Two electrons in CH₂⁶⁺, with neighbouring nuclei 0.6 bohr apart

Nuclei of charges 6, 1 and 1 are fixed with the last two 0.6 bohr from the first, at a right angle. In atomic units and in the continuum, an electron has h = −∇²/2 − Σ Zₖ/rₖ. Bound the lowest level E of H = h₁ + h₂ + 1/r₁₂.

Final and intermediate bounds are rounded outwards (lower ones down, upper ones up). Gaps come from the printed bounds.

1. The united atom. Sharing the kinetic energy and the repulsion as 3/4, 1/8, 1/8 makes H an average of ions of charge 8. Their bare ground state has ⟨r₁₂⟩ = 35/128, so Bazley's projection gives E ≥ −64 + min(128/35, 24) = −2112/35 ≥ −60.35.

2. The two lowest levels e₁ and e₂ of h. With K = (κ² − ∇²)/2, each 1/rₖ is K/κ on e^(−κrₖ) and at most K/(2κ) on its K-orthogonal complement (Coulomb Sturmians). In K's inner product their normalized overlap is S = (1 + κd)e^(−κd) at distance d. So h's nth level is at least −κ²/2 if Σ Zₖ + λₙ ≤ 2κ, where λₙ is the nth largest eigenvalue of SₖₗZₗ.
At κ = 7.02, S is at most 0.0773 (d = 0.6) and 0.0181 (d = 0.6√2), and λ₁ is at most the largest row sum with the weights 1, 0.093, 0.093:
nucleus 1: 6 + 0.186·0.0773 ≤ 6.015
nuclei 2 and 3: 1 + (6·0.0773 + 0.093·0.0181)/0.093 ≤ 6.006
As 8 + 6.015 ≤ 2·7.02, e₁ ≥ −7.02²/2 ≥ −24.65.
At κ = 4.56, S, rounded up by less than 0.001, is 0.243 and 0.102, and by interlacing λ₂ is at most the largest absolute row sum after removing nucleus 1:
nuclei 2 and 3: 1 + 0.102 = 1.102
As 8 + 1.102 ≤ 2·4.56, e₂ ≥ −10.40. Without repulsion, E ≥ −2·24.65 = −49.3.

3. Projecting on the unknown orbital. With Δ = e₂ − e₁, the dipole sum rule limits each coordinate's variance in h's ground state to 1/(2Δ), so ⟨r₁₂⟩ ≤ √(3/Δ) for two electrons in it. Bazley's bound 2e₁ + min(√(Δ/3), Δ) rises with both levels, so their lower bounds may stand in.
E ≥ −2·24.65 + min(√(14.25/3), 14.25) ≥ −47.13.

4. A trial state. Put both electrons in e^(−s) at nucleus 1, with s = 5.7r. Its kinetic energy is (1/2)·5.7², its self-repulsion is (5/8)·5.7, and its potential is 5.7·v(s), with v = 1/s − (1/s + 1)e^(−2s).
Charge 6 at the centre: v = 1.
Charge 2 at distance 0.6: s = 3.42 and v ≥ 0.29101.
So E ≤ 5.7² − 11.4·(6 + 2·0.29101) + (5/8)·5.7 ≤ −38.98.

Result: −47.13 ≤ E ≤ −38.98. Relative to the trial state's total binding, 38.98, the gaps are 54.8% (united atom), 26.5% (no repulsion) and 20.9% (sum rule). A Gaussian basis gives e₁ ≈ −21.35 and e₂ ≈ −7.89 (uncertified), with which step 3 would give −40.58. Every triplet lies above −24.65 − 10.40 = −35.05, so at least 3.93 above E.

Second case. Nuclei of charges 6, 1 and 1 are fixed with the last two 1.4 bohr from the first, at a right angle.

1. The united atom. As in the last case.

2. The two lowest levels e₁ and e₂ of h.
At κ = 7.01, S is at most 0.0006 (d = 1.4) and 0.0001 (d = 1.4√2), and λ₁ is at most the largest row sum with the weights 1, 0.01, 0.01:
nucleus 1: 6 + 0.02·0.0006 ≤ 6.001
nuclei 2 and 3: 1 + (6·0.0006 + 0.01·0.0001)/0.01 ≤ 1.361
As 8 + 6.001 ≤ 2·7.01, e₁ ≥ −7.01²/2 ≥ −24.58.
At κ = 4.51, S, rounded up by less than 0.001, is 0.014 and 0.002, and by interlacing λ₂ is at most the largest absolute row sum after removing nucleus 1:
nuclei 2 and 3: 1 + 0.002 = 1.002
As 8 + 1.002 ≤ 2·4.51, e₂ ≥ −10.18. Without repulsion, E ≥ −2·24.58 = −49.16.

3. Projecting on the unknown orbital.
E ≥ −2·24.58 + min(√(14.4/3), 14.4) ≥ −46.97.

4. A trial state. Put both electrons in e^(−s) at nucleus 1, with s = 5.7r. Its kinetic energy is (1/2)·5.7², its self-repulsion is (5/8)·5.7, and its potential is 5.7·v(s), with v = 1/s − (1/s + 1)e^(−2s).
Charge 6 at the centre: v = 1.
Charge 2 at distance 1.4: s = 7.98 and v ≥ 0.12531.
So E ≤ 5.7² − 11.4·(6 + 2·0.12531) + (5/8)·5.7 ≤ −35.20.

Result: −46.97 ≤ E ≤ −35.20. Relative to the trial state's total binding, 35.20, the gaps are 71.4% (united atom), 39.7% (no repulsion) and 33.4% (sum rule). A Gaussian basis gives e₁ ≈ −19.43 and e₂ ≈ −6.33 (uncertified), with which step 3 would give −36.77. Every triplet lies above −24.58 − 10.18 = −34.76, so at least 0.44 above E.

Third case. Nuclei of charges 6, 1 and 1 are fixed with the last two 2 bohr from the first, at a right angle.

1. The united atom. As in the last case.

2. The two lowest levels e₁ and e₂ of h.
At κ = 7.01, S is at most 0.0001 (d = 2) and 0.0001 (d = 2√2), and λ₁ is at most the largest row sum with the weights 1, 0.01, 0.01:
nucleus 1: 6 + 0.02·0.0001 ≤ 6.001
nuclei 2 and 3: 1 + (6·0.0001 + 0.01·0.0001)/0.01 ≤ 1.061
As 8 + 6.001 ≤ 2·7.01, e₁ ≥ −7.01²/2 ≥ −24.58.
At κ = 4.51, S, rounded up by less than 0.001, is 0.002 and 0.001, and by interlacing λ₂ is at most the largest absolute row sum after removing nucleus 1:
nuclei 2 and 3: 1 + 0.001 = 1.001
As 8 + 1.001 ≤ 2·4.51, e₂ ≥ −10.18. Without repulsion, E ≥ −2·24.58 = −49.16.

3. Projecting on the unknown orbital. As in the last case.

4. A trial state. Put both electrons in e^(−s) at nucleus 1, with s = 5.7r. Its kinetic energy is (1/2)·5.7², its self-repulsion is (5/8)·5.7, and its potential is 5.7·v(s), with v = 1/s − (1/s + 1)e^(−2s).
Charge 6 at the centre: v = 1.
Charge 2 at distance 2: s = 11.4 and v ≥ 0.087719.
So E ≤ 5.7² − 11.4·(6 + 2·0.087719) + (5/8)·5.7 ≤ −34.34.

Result: −46.97 ≤ E ≤ −34.34. Relative to the trial state's total binding, 34.34, the gaps are 75.7% (united atom), 43.2% (no repulsion) and 36.8% (sum rule). A Gaussian basis gives e₁ ≈ −19.00 and e₂ ≈ −5.70 (uncertified), with which step 3 would give −35.89.